Solvable potentials from below for a quartic potential on the line

(a) A particle on the line has H = −d²/dx² + V with V = x⁴ + |x|³/2 − |x|/4 (ħ²/2m = 1). E₀ < E₁ < … are its levels among odd states. Bound the first levels from below, each by its own solvable potential, and enclose the spacing E₁ − E₀.
(b) As in (a), with V = 4x⁴ + |x|³/2 − |x|/4.

Bounds are rounded outwards (lower ones down, upper ones up). Percentages and bounds on E₁ − E₀ come from the rounded numbers as printed.

(a) Writing ψ = xf(|x|) makes f a radial function in 3 dimensions, with ∇²f = f″ + 2f′/x and weight x². Below, x stands for |x|.

By the min–max principle, V ≥ V₀ + C everywhere puts each level at least C above the matching level of V₀. The best V₀ can differ for each n.

Level n = 0. The harmonic potential V₀ = 9x²/4 has levels eₙ = (3/2)(4n + 3). Since
  V − V₀ + 13/12 = x⁴ + x³/2 − 9x²/4 − x/4 + 13/12 = (x − 1)²(x² + 5x/2 + 1/16) + (27/16)(x − 7/9)² ≥ 0
min–max gives E₀ ≥ 9/2 − 13/12 = 41/12.

Level n = 1. The harmonic potential V₀ = 4x² has levels eₙ = 2(4n + 3). Since
  V − V₀ + 19/6 = x⁴ + x³/2 − 4x² − x/4 + 19/6 = (x − 5/4)²(x² + 3x + 125/68) + (27/272)(x − 31/18)² ≥ 0
min–max gives E₁ ≥ 14 − 19/6 = 65/6.

Level n = 2. The harmonic potential V₀ = 25x²/4 has levels eₙ = (5/2)(4n + 3). Since
  V − V₀ + 63/8 = x⁴ + x³/2 − 25x²/4 − x/4 + 63/8 = (x − 13/8)²(x² + 15x/4 + 147/64) + (x − 43/32)² + 17/4096 ≥ 0
min–max gives E₂ ≥ 55/2 − 63/8 = 157/8.

Upper bounds. The eigenvalues of H on any two-dimensional subspace, its Ritz values, lie above E₀ and E₁ in turn. Take φ = x² e^(−4x) and the orthogonal χ = (x − 7/8)φ. Matrix elements are taken as (g, Hh) = ∫(g′h′ + Vgh). Averaging over the normalized φ², ⟨xⁿ⁺¹⟩/⟨xⁿ⟩ = (n + 7)/8, so ⟨1/x²⟩ = 32/15, ⟨1/x⟩ = 4/3, ⟨x⟩ = 7/8, ⟨x²⟩ = 7/8, ⟨x³⟩ = 63/64, ⟨x⁴⟩ = 315/256, ⟨x⁵⟩ = 3465/2048 and ⟨x⁶⟩ = 10395/4096. Then
  (φ, Hφ) = ⟨x⁴ + x³/2 − x/4 + 16 − 16/x + 4/x²⟩ = 315/256 + 63/128 − 7/32 + 16 − 64/3 + 128/15 = 6021/1280
  (φ, Hχ) = ⟨x⁵ − 3x⁴/8 − 7x³/16 − x²/4 + 519x/32 − 34 + 20/x − 7/(2x²)⟩ = 3465/2048 − 945/2048 − 441/1024 − 7/32 + 3633/256 − 34 + 80/3 − 112/15 = −141/5120
  (χ, Hχ) = ⟨x⁶ − 5x⁵/4 − 7x⁴/64 + 17x³/128 + 263x²/16 − 13361x/256 + 225/4 − 91/(4x) + 49/(16x²)⟩ = 10395/4096 − 17325/8192 − 2205/16384 + 1071/8192 + 1841/128 − 93527/2048 + 225/4 − 91/3 + 98/15 = 129799/81920
  ‖χ‖² = ⟨x² − 7x/4 + 49/64⟩ = 7/8 − 49/32 + 49/64 = 7/64
The Ritz values solve (E − 6021/1280)(E − 129799/8960) = 19881/2867200, so E₀ ≤ 85973/8960 − √((21913/4480)² + 19881/2867200) < 4.8 and E₁ ≤ 85973/8960 + √((21913/4480)² + 19881/2867200) < 14.5.

So 3.4 ≤ E₀ ≤ 4.8 and 10.8 ≤ E₁ ≤ 14.5, which gives 6.0 ≤ E₁ − E₀ ≤ 11.1. Numerically (not certified) the levels are 4.07, 12.51 and 22.72, so the lower bounds 3.4, 10.8 and 19.6 miss by 7.9%, 20% and 37% of the first spacing.

(b) Level n = 0. The harmonic potential V₀ = 25x²/4 has levels eₙ = (5/2)(4n + 3). Since
  V − V₀ + 19/8 = 4x⁴ + x³/2 − 25x²/4 − x/4 + 19/8 = x(x − 5/6)²(4x + 43/6) + (35/12)(x − 9/10)² + 5x/216 + 1/80 ≥ 0
min–max gives E₀ ≥ 15/2 − 19/8 = 41/8.

Level n = 1. The harmonic potential V₀ = 9x² has levels eₙ = 3(4n + 3). Since
  V − V₀ + 29/6 = 4x⁴ + x³/2 − 9x² − x/4 + 29/6 = x(x − 1)²(4x + 17/2) + 4(x − 35/32)² + 37/768 ≥ 0
min–max gives E₁ ≥ 21 − 29/6 = 97/6.

Level n = 2. The harmonic potential V₀ = 49x²/4 has levels eₙ = (7/2)(4n + 3). Since
  V − V₀ + 9 = 4x⁴ + x³/2 − 49x²/4 − x/4 + 9 = (x − 6/5)²(4x² + 101x/10 + 623/100) + 79x/500 + 18/625 ≥ 0
min–max gives E₂ ≥ 77/2 − 9 = 59/2.

Upper bounds. Take φ = x² e^(−5x) and the orthogonal χ = (x − 7/10)φ. Averaging over the normalized φ², ⟨xⁿ⁺¹⟩/⟨xⁿ⟩ = (n + 7)/10, so ⟨1/x²⟩ = 10/3, ⟨1/x⟩ = 5/3, ⟨x⟩ = 7/10, ⟨x²⟩ = 14/25, ⟨x³⟩ = 63/125, ⟨x⁴⟩ = 63/125, ⟨x⁵⟩ = 693/1250 and ⟨x⁶⟩ = 2079/3125. Then
  (φ, Hφ) = ⟨4x⁴ + x³/2 − x/4 + 25 − 20/x + 4/x²⟩ = 252/125 + 63/250 − 7/40 + 25 − 100/3 + 40/3 = 7093/1000
  (φ, Hχ) = ⟨4x⁵ − 23x⁴/10 − 7x³/20 − x²/4 + 1007x/40 − 85/2 + 20/x − 14/(5x²)⟩ = 1386/625 − 1449/1250 − 441/2500 − 7/50 + 7049/400 − 85/2 + 100/3 − 28/3 = −271/2000
  (χ, Hχ) = ⟨4x⁶ − 51x⁵/10 + 63x⁴/50 − x³/200 + 507x²/20 − 26049x/400 + 225/4 − 91/(5x) + 49/(25x²)⟩ = 8316/3125 − 35343/12500 + 3969/6250 − 63/25000 + 3549/250 − 182343/4000 + 225/4 − 91/3 + 98/15 = 30529/20000
  ‖χ‖² = ⟨x² − 7x/5 + 49/100⟩ = 14/25 − 49/50 + 49/100 = 7/100
The Ritz values solve (E − 7093/1000)(E − 30529/1400) = 73441/280000, so E₀ ≤ 25287/1750 − √((51497/7000)² + 73441/280000) < 7.1 and E₁ ≤ 25287/1750 + √((51497/7000)² + 73441/280000) < 21.9.

So 5.1 ≤ E₀ ≤ 7.1 and 16.1 ≤ E₁ ≤ 21.9, which gives 9.0 ≤ E₁ − E₀ ≤ 16.8. Numerically (not certified) the levels are 6.11, 18.85 and 34.39, so the lower bounds 5.1, 16.1 and 29.5 miss by 7.9%, 22% and 38% of the first spacing.